A particle in a convex heptagon

The vertices are A(0, 0), B(2, 0), C(5, 1), D(6, 3), E(5, 4), F(1, 4) and G(0, 3). Bound the lowest eigenvalue λ of the continuum −∇² with hard walls.

Bounds are rounded outwards (lower ones down, upper ones up), and mean energies are rounded up. Gaps and errors come from the printed bounds.

Each side has a linear function d that vanishes on it, and a point's distance from it is d/|∇d|.

side | function | length | value at (2, 2) | length/distance
AB | d₁ = y | 2 | 2 | 1
BC | d₂ = 3y + 2 − x | √10 | 6 | 5/3
CD | d₃ = y + 9 − 2x | √5 | 7 | 5/7
DE | d₄ = 9 − x − y | √2 | 5 | 2/5
EF | d₅ = 4 − y | 4 | 2 | 2
FG | d₆ = x + 3 − y | √2 | 3 | 2/3
GA | d₇ = x | 3 | 2 | 3/2

The area is S = 19.5, the perimeter P = 17.227, and the last column adds up to Q = 7.9476. As d₂ + 3d₅ + d₇ = 14, the inradius is R ≤ 14/(√10 + 3 + 1) ≤ 1.955. With j = 2.4048255… the first zero of J₀, the classical inequalities for convex regions give:

name | inequality | bound
Hersch | λ ≥ (π/2R)² | 0.6455
Makai | λ ≥ (πP/4S)² | 0.4814
Faber–Krahn | λ ≥ πj²/S | 0.9317
Pólya–Szegő | λ ≤ j²Q/2S | 1.179
Pólya | λ ≤ (πP/2S)² | 1.926

Next, |∇ψ|² = (1/10)(∂xψ + 3∂yψ)² + (1/10)(3∂xψ − ∂yψ)². The longest chords in these directions are (4/3)×(1, 3) (between B and (10/3, 4)) and (12/7)×(3, −1) (between G and (36/7, 9/7)). On a chord t×v, the squared derivative along v costs at least π²/t², so λ ≥ π²(9/160 + 49/1440) ≥ 0.8910.

Barta's bound is the infimum of −∇²φ/φ for a positive φ. With φ = d₁^0.7 d₂^0.3 d₃^0.8 d₄^0.3 d₅^0.8 d₆^0.3 d₇^0.8 that ratio is

0.21/d₁² + 2.1/d₂² + 0.8/d₃² + 0.42/d₄² + 0.16/d₅² + 0.42/d₆² + 0.16/d₇² − 1.26/(d₁d₂) − 1.12/(d₁d₃) + 0.42/(d₁d₄) + 1.12/(d₁d₅) + 0.42/(d₁d₆) − 2.4/(d₂d₃) + 0.36/(d₂d₄) + 1.44/(d₂d₅) + 0.72/(d₂d₆) + 0.48/(d₂d₇) − 0.48/(d₃d₄) + 1.28/(d₃d₅) + 1.44/(d₃d₆) + 2.56/(d₃d₇) − 0.48/(d₄d₅) + 0.48/(d₄d₇) − 0.48/(d₅d₆) − 0.48/(d₆d₇).

Exact Bernstein coefficients on 18 triangles show it to be at least 0.778. At (2.7, 1.9), where d = (1.9, 5, 5.5, 4.4, 2.1, 3.8, 2.7), it is 0.7804. This bound is below Faber–Krahn's.

Crouzeix–Raviart elements prove λ₂ ≥ 2.06, so Temple's bound is mean − variance/(2.06 − mean). The trial states are d₁d₂d₃d₄d₅d₆d₇ times a polynomial. The mean energy and variance below belong to the polynomial that is best for Temple, and Rayleigh's upper bound has its own.

degree | terms | mean | variance | Temple | Rayleigh | gap/Rayleigh | time
0 | 1 | 1.146 | 0.729 | 0.348 | 1.146 | 70% | 7 ms
1 | 3 | 1.178 | 0.681 | 0.405 | 1.142 | 65% | 9 ms
2 | 6 | 1.1407 | 0.5651 | 0.525 | 1.093 | 52% | 10 ms
4 | 15 | 1.149 | 0.409 | 0.700 | 1.079 | 35% | 20 ms
6 | 28 | 1.1642 | 0.314 | 0.813 | 1.075 | 24% | 30 ms
8 | 45 | 1.173 | 0.274 | 0.864 | 1.0729 | 19% | 50 ms

Lehmann–Goerisch with 766 quintic finite-element functions gives 1.071496 ≤ λ ≤ 1.071499. Measured from the latter, Temple's error at degree 8 is about 150 times Rayleigh's. At B, with 161.6°, ψ grows as r^1.11, but these polynomials as r².